Ground state of 6 logarithmic charges on the interval (−1, 3) beside 3 fixed charges

6 classical unit charges move on the interval (−1, 3), with the pair energy −ln|x − x′|. Each also has the energy U(x) = −(3/2) ln|x + 1| − ln|x| − (1/2) ln|x − 3|, from a charge 3/2 fixed at −1, a charge 1 fixed at 0 and a charge 1/2 fixed at 3. Find the lowest energy E₀, and how many charges lie on each side of 0.

Bounds, including the cost of any other n, are rounded outwards (lower ones down, upper ones up). Gaps come from the printed bounds.

With the order fixed, and the number n of charges left of 0, every term is convex, so the energy lies above its tangent plane and a stationary point is that sector's minimum. Following Stieltjes, let y = Π(x − x_i). The force on x_i from the other mobile charges is y″/(2y′), and must equal U′ = −(3/2)/(x + 1) − 1/x − (1/2)/(x − 3). So (x³ − 2x² − 3x)y″ + (6x² − 12x − 6)y′ vanishes at all 6 zeros of y, and is a multiple of y. The leading power fixes the factor as 66x + λ, with λ still free.

Moving 66xy to the left leaves a tridiagonal eigenvalue problem for λ:
1 ↦ −66x
x ↦ −60x² − 12x − 6
x² ↦ −52x³ − 28x² − 18x
x³ ↦ −42x⁴ − 48x³ − 36x²
x⁴ ↦ −30x⁵ − 72x⁴ − 60x³
x⁵ ↦ −16x⁶ − 100x⁵ − 90x⁴
x⁶ ↦ −132x⁶ − 126x⁵
The leading minors of λ minus this matrix, by the three-term recursion, are
λ
λ² + 12λ − 396
λ³ + 40λ² − 1140λ − 11088
λ⁴ + 88λ³ − 1092λ² − 88272λ + 209088
λ⁵ + 160λ⁴ + 2724λ³ − 267696λ² − 3273696λ + 42996096
λ⁶ + 260λ⁵ + 16024λ⁴ − 232896λ³ − 27094896λ² − 46039104λ + 3735072000
λ⁷ + 392λ⁶ + 48328λ⁵ + 1559712λ⁴ − 63328752λ³ − 3082890240λ² + 4257681408λ + 406349374464

The last has 7 real roots. Each gives a y with a different n, as isolating its zeros in interval arithmetic shows, so every sector is covered. Σx and E use the unrounded zeros.
λ | Σx | zeros | n | E, at least
−177.095 | −2.818 | −0.901, −0.749, −0.561, −0.363, −0.186, −0.058 | 6 | 26.5633
−125.317 | 0.418 | −0.877, −0.691, −0.468, −0.249, −0.08, 2.783 | 5 | 10.6614
−80.636 | 3.21 | −0.844, −0.613, −0.347, −0.117, 2.269, 2.862 | 4 | −0.4532
−43.15 | 5.553 | −0.797, −0.503, −0.189, 1.694, 2.453, 2.894 | 3 | −7.5493
−12.945 | 7.441 | −0.731, −0.342, 1.133, 1.927, 2.542, 2.911 | 2 | −11.2673
11.36 | 8.96 | −0.624, 0.645, 1.372, 2.053, 2.594, 2.921 | 1 | −12.178473
35.783 | 10.486 | 0.331, 0.899, 1.542, 2.15, 2.635, 2.929 | 0 | −10.4492
Each sector attains its E, so −12.178473 ≤ E₀ ≤ −12.178472, with n = 1. Any other n costs at least 0.91 more. For n = 1, y ≈ x⁶ − 8.960x⁵ + 29.06x⁴ − 38.48x³ + 10.39x² + 16.27x − 8.592.

Cluster bounds, for comparison. Averaging over all subsets of m charges, E is 30/(m(m − 1)) times the mean energy of a subset in the weaker field tU, with t = (m − 1)/5. The same equation gives a subset's minimum. The last column is the gap per pair, relative to the unit coupling.
m | t | best positions | minimum | factor | lower bound | gap
2 | 1/5 | −0.561, 2.778 | −1.42269 | 15 | −21.341 | 61%
3 | 2/5 | −0.593, 1.598, 2.855 | −3.42926 | 5 | −17.147 | 33%
4 | 3/5 | −0.61, 1.067, 2.191, 2.889 | −5.93871 | 5/2 | −14.847 | 18%
5 | 4/5 | −0.619, 0.799, 1.699, 2.453, 2.908 | −8.86987 | 3/2 | −13.305 | 7.5%